Testing whether energies add for a cosh-type well in four-dimensional hyperbolic space

A particle in four-dimensional hyperbolic space of curvature −1 has H = −∇² + V with V = (1/2) cosh⁴r + (1/2) cosh²r + 2 sech⁴r (ħ²/2m = 1), where r is the distance from a fixed point. E₀ is its lowest energy. The ground state has no node, so work among radial states. Here ∇²ψ = ψ″ + 3ψ′ coth r, with weight sinh³r. Put y = sech²r ∈ (0, 1], so that y′ = −2y tanh r, tanh²r = 1 − y and V = 1/(2y²) + 1/(2y) + 2y². Let e₁ and e₂ be the corresponding energies with V replaced by V₁ = 1/(2y²) and by V₂ = 1/(2y) + 2y². Prove or refute the claim E₀ ≥ e₁ + e₂.

Bounds are rounded outwards (lower ones down, upper ones up). Percentages and bounds on e₁ + e₂ come from the rounded numbers as printed.

Adding the two Hamiltonians counts the kinetic energy twice, so the claim is not automatic. For real W(r), integrating ‖ψ′ + Wψ‖² by parts gives H = A†A + U, with A = d/dr + W and U = V + div W − W², where div W = W′ + 3W coth r. As A†A ≥ 0, H ≥ inf U, and a number lies under U if the difference can be written with no negative term.

For V₁. With W = a tanh r, U = 1/(2y²) + 3a − a² + (a² + a)y, and inf U is largest near a = 3.03. For W = (16/5) tanh r,
  div W = 48/5 + 16y/5 and W² = 256/25 − 256y/25
  U = 1/(2y²) − 16/25 + 336y/25
  y²(U − 47/6) = 1/2 − 1271y²/150 + 336y³/25 = (336/25)y(y − 5/12)² + (49/18)(y − 3/7)² + y²/225 ≥ 0
so e₁ ≥ 47/6 > 7.83.

For V₂. With W = a tanh r, U = 1/(2y) + 3a − a² + (a² + a)y + 2y², and inf U is largest near a = 2.17. For W = 2 tanh r,
  div W = 6 + 2y and W² = 4 − 4y
  U = 1/(2y) + 2 + 6y + 2y²
  y(U − 43/8) = 1/2 − 27y/8 + 6y² + 2y³ = (y − 1/4)²(7 + 2y) + 1/16 ≥ 0
so e₂ ≥ 43/8 > 5.37.

For V. The state ψ = (sech r)^a has ⟨yⁿ⁺¹⟩/⟨yⁿ⟩ = (2a + 2n − 3)/(2a + 2n + 1), and kinetic energy 4a²/(2a + 1). So ⟨H⟩ = 4a²/(2a + 1) + (2a − 1)(2a − 3)/(2(2a − 7)(2a − 5)) + (2a − 1)/(2(2a − 5)) + 2(2a − 1)(2a − 3)/((2a + 1)(2a + 3)), which has a minimum near a = 4.68, and a = 5 gives E₀ ≤ 100/11 + 21/10 + 9/10 + 126/143 = 1855/143 < 12.98.

So E₀ ≤ 12.98 < 13.20 ≤ e₁ + e₂, and the claim is false. Numerically (uncertified) e₁ ≈ 9.965, e₂ ≈ 7.117 and E₀ ≈ 11.689, so the sum is off by 60% of the zero-point energy (9.01).